The order of the levels of a Coulomb centre inside an attractive shell

In the continuum in three dimensions, H = −½∇² + V(r) in atomic units, with V(r) = −1/r − 0.1e^(−(r − 3)²). A level's label starts with its number of radial nodes plus ℓ + 1. In what order do the lowest levels come, and how short a proof does each step have?

Bounds are rounded outwards (lower ones down, upper ones up), and each staircase's heights away from the curve that it bounds, sometimes with an extra margin. Gaps between levels come from the printed numbers.

At a fixed energy ε, w = √r times the radial function obeys w″ = Qw in the variable ln r, with Q = (ℓ + ½)² + 2r²(V − ε). By Sturm's theorem its zeros count the sector's levels below ε, and raising Q can only remove zeros. So a staircase above Q can prove that one level is below ε, and a staircase below Q that the next is above. The table lists consecutive levels from a validated integration, with the running number of states, not counting spin. It then gives the gap to the next level, between the middles of their intervals and relative to the lower one's binding energy, a separating ε, and the fewest steps found for the two staircases, with at most 60 each and round radii.

level | E between | states | gap | ε | steps
1s | −0.5228 and −0.5227 | 1 | 70% | −0.3 | 5 + 3
2p | −0.1587 and −0.1586 | 4 | 13% | – | none found
2s | −0.1386 and −0.1385 | 5 | 56% | −0.08 | 7 + 6
3p | −0.06101 and −0.06100 | 8 | 2.7% | – | none found
3s | −0.05935 and −0.05934 | 9 | 2.1% | – | none found
3d | −0.05809 and −0.05808 | 14 | 43% | −0.046 | 5 + 6
4p | −0.033220 and −0.033219 | 17 | 1.3% | – | none found
4s | −0.032792 and −0.032791 | 18 | 0.63% | – | none found
4d | −0.032587 and −0.032586 | 23 | – | – | –

On a step of height ±k², let a be k times its length in ln r. Then y = w′/w becomes k(y + k tanh a)/(k + y tanh a) for +k², and k(y − k tan a)/(k + y tan a) for −k². A finite first step starts w at y = k, and the last step adds a zero if it's entered with y < −k. A wall is an infinitely high step, which starts w at zero or ends the count. Each row gives the radius where a step ends, its height (proved in interval arithmetic), a, the new y and the zeros so far. The proof itself uses unrounded a and y.

For 1s < −0.3, Q = 0.25 − 2r + 0.6r² − 0.2r²e^(−(r − 3)²), and a staircase above Q must give at least one zero:
r | height | a | y | zeros
0.34 | 0.26 | – | 0.5099 | 0
0.82 | −0.36 | 0.5282 | 0.1068 | 0
3.6 | −0.98 | 1.465 | −4.560 | 0
6.7 | 13.79 | 2.307 | 4.510 | 1
∞ | wall | – | – | 1

For 2p > −0.3, Q = 2.25 − 2r + 0.6r² − 0.2r²e^(−(r − 3)²), and a staircase below Q must give no zeros:
r | height | a | y | zeros
1.85 | 0.421 | – | 0.6488 | 0
9.7 | −0.17 | 0.6832 | 0.1373 | 0
∞ | 39.303 | – | k ≈ 6.269 | 0

For 2s < −0.08, Q = 0.25 − 2r + 0.16r² − 0.2r²e^(−(r − 3)²), and a staircase above Q must give at least two zeros:
r | height | a | y | zeros
0.31 | 0.26 | – | 0.5099 | 0
0.64 | −0.35 | 0.4289 | 0.1717 | 0
1.1 | −0.96 | 0.5307 | −0.3656 | 0
2.75 | −1.76 | 1.216 | −15.34 | 0
8.4 | −5.26 | 2.561 | −2.568 | 1
13.5 | 2.42 | 0.7381 | 43.59 | 2
∞ | wall | – | – | 2

For 3p > −0.08, Q = 2.25 − 2r + 0.16r² − 0.2r²e^(−(r − 3)²), and a staircase below Q must give at most one zero:
r | height | a | y | zeros
0.95 | 0.49 | – | 0.7000 | 0
1.7 | −0.8 | 0.5205 | 0.1293 | 0
2.35 | −2.3 | 0.4910 | −0.6519 | 0
9.9 | −4.7 | 3.118 | −0.5960 | 1
13.5 | −1.87 | 0.4241 | −1.511 | 1
∞ | 4.4 | – | k ≈ 2.098 | 1

For 3d < −0.046, Q = 6.25 − 2r + 0.092r² − 0.2r²e^(−(r − 3)²), and a staircase above Q must give at least one zero:
r | height | a | y | zeros
3.3 | 6.26 | – | 2.502 | 0
6.7 | −1.31 | 0.8106 | 0.3936 | 0
15 | −3.01 | 1.398 | −4.154 | 0
24 | 11.25 | 1.576 | 7.845 | 1
∞ | wall | – | – | 1

For 4p > −0.046, Q = 2.25 − 2r + 0.092r² − 0.2r²e^(−(r − 3)²), and a staircase below Q must give at most two zeros:
r | height | a | y | zeros
0.98 | 0.37 | – | 0.6083 | 0
1.8 | −1.21 | 0.6688 | −0.1817 | 0
2.6 | −3.49 | 0.6870 | −1.863 | 0
18 | −8.62 | 5.681 | 0.1091 | 2
22.5 | −3.95 | 0.4435 | −0.8138 | 2
∞ | 3.82 | – | k ≈ 1.954 | 2